Three electrons in a box with a barrier, in one dimension

Three electrons (ħ = m = 1) move in the continuum between hard walls at x = ±4, in the potential v(x) = χ[0.25, 0.75], where χ is 1 on its interval and 0 elsewhere. They have the softened Coulomb repulsion w(r) = 0.5/√(r² + 0.25). E is the lowest doublet, and E′ the lowest quartet.

Bounds, including those on w, one-electron levels and Onsager's cost, are rounded outwards (lower ones down, upper ones up). Tabulated gaps come from the printed numbers.

The lowest one-electron levels are:
orbital | free wavenumber | energy to first order in v | certified at least
1 | (1/8)π | 0.077 + 0.120 | 0.160
2 | (1/4)π | 0.308 + 0.019 | 0.329
3 | (3/8)π | 0.694 + 0.085 | 0.774
4 | (1/2)π | 1.234 + 0.063 | 1.300
5 | (5/8)π | 1.928 + 0.042 | 1.970
Dropping w gives E ≥ 2 × 0.160 + 0.329 = 0.649, and w ≥ w(8) ≥ 0.062 for each of three pairs raises that to 0.835.

Onsager: w is positive definite, so the three electrons with countercharges 0.8, 0.7 and 0.9 at −2.25, −0.5 and 2.25 have energy ≥ 0, self-terms included. In place of their repulsion, v gains 0.8w(|x + 2.25|) + 0.7w(|x + 0.5|) + 0.9w(|x − 2.25|), at a cost of ½(3 + 0.8² + 0.7² + 0.9²)w(0) + 0.56w(1.75) + 0.63w(2.75) + 0.72w(4.5) ≤ 2.817. The new levels give E ≥ 2 × 1.046 + 1.199 − 2.817 = 0.474, worse than dropping w.

A preliminary trial state gives E ≤ 1.49. Bazley's inequality w ≥ P[P(w + c)⁻¹P]⁻¹P − c holds for any projection P and shift c > 0. If P keeps the orbital products with energy under the cutoff 1.49 + 3c, all others stay at or above 1.49, and a finite matrix gives the bound. Projected singly, the pairs in the orbitals (1,1,2), even or odd under exchange, would trade means for harmonic means:
pair | number | ⟨w⟩ | 1/⟨1/(w + 0.02)⟩ − 0.02
(1,1) even | 1 | 0.419 | 0.278
(1,2) odd | 1.5 | 0.311 − 0.141 ≈ 0.170 | 0.147
(1,2) even | 0.5 | 0.311 + 0.141 ≈ 0.452 | 0.298
First order is about 0.649 + 0.419 + 1.5 × 0.170 + 0.5 × 0.452 ≈ 1.549. The cutoff 1.55 keeps six doublets and gives 1.403. The best trial state's main configurations in the first eight orbitals have these uncertified weights.
orbitals | energy | in that matrix's lowest state | in the best trial state
(1,1,2) | 2 × 0.160 + 0.329 = 0.649 | 0.9614 | 0.9362
(1,2,3) | 0.160 + 0.329 + 0.774 = 1.263 | 0.0192 | 0.0285
(2,3,3) | 0.329 + 2 × 0.774 = 1.877 | left out | 0.0106
(1,1,4) | 2 × 0.160 + 1.300 = 1.620 | left out | 0.0080
(1,1,3) | 2 × 0.160 + 0.774 = 1.094 | 0.0059 | 0.0037
(1,2,2) | 0.160 + 2 × 0.329 = 0.818 | 0.0132 | 0.0036
(1,2,5) | 0.160 + 0.329 + 1.970 = 2.459 | left out | 0.0023
all others | – | 0.0003 | 0.0071

Rayleigh–Ritz gives upper bounds, and gaps are relative to w's effect, 0.835.
c | cutoff | states | lower | upper | gap | time
0.02 | 1.55 | 6 | 1.40 | 1.53 | 16% | 40 ms
0.3 | 2.39 | 15 | 1.462 | 1.496 | 4.1% | 40 ms
1 | 4.49 | 52 | 1.4801 | 1.4854 | 0.63% | 50 ms
2 | 7.49 | 126 | 1.4830 | 1.4844 | 0.17% | 60 ms
5 | 16.49 | 458 | 1.48392 | 1.48406 | 0.017% | 0.18 s
10 | 31.49 | 1271 | 1.484002 | 1.484028 | 0.0031% | 1.2 s
So 1.484002 ≤ E ≤ 1.484028. Even without w, the enclosures of the orbital energies would leave a gap of 1.8×10⁻⁵. The trial state has ⟨Σw⟩ ≈ 0.777 and largest natural occupations 1.951, 0.999, 0.044, 0.004.

The same method encloses the other state.
state | bound without w | main orbitals and weight | lower | upper | minus E
lowest quartet | 1.263 | (1,2,3), 99% | 1.872106 | 1.872127 | [0.388078, 0.388125]

Other repulsions give:
w | E | E′ − E
0.05/√(r² + 0.25) | [0.73888, 0.73892] | [0.58760, 0.58767]
0.125/√(r² + 0.25) | [0.87000, 0.87005] | [0.54916, 0.54924]
0.25/√(r² + 0.25) | [1.08200, 1.08207] | [0.48998, 0.49008]
0.75/√(r² + 0.25) | [1.85976, 1.85994] | [0.30541, 0.30562]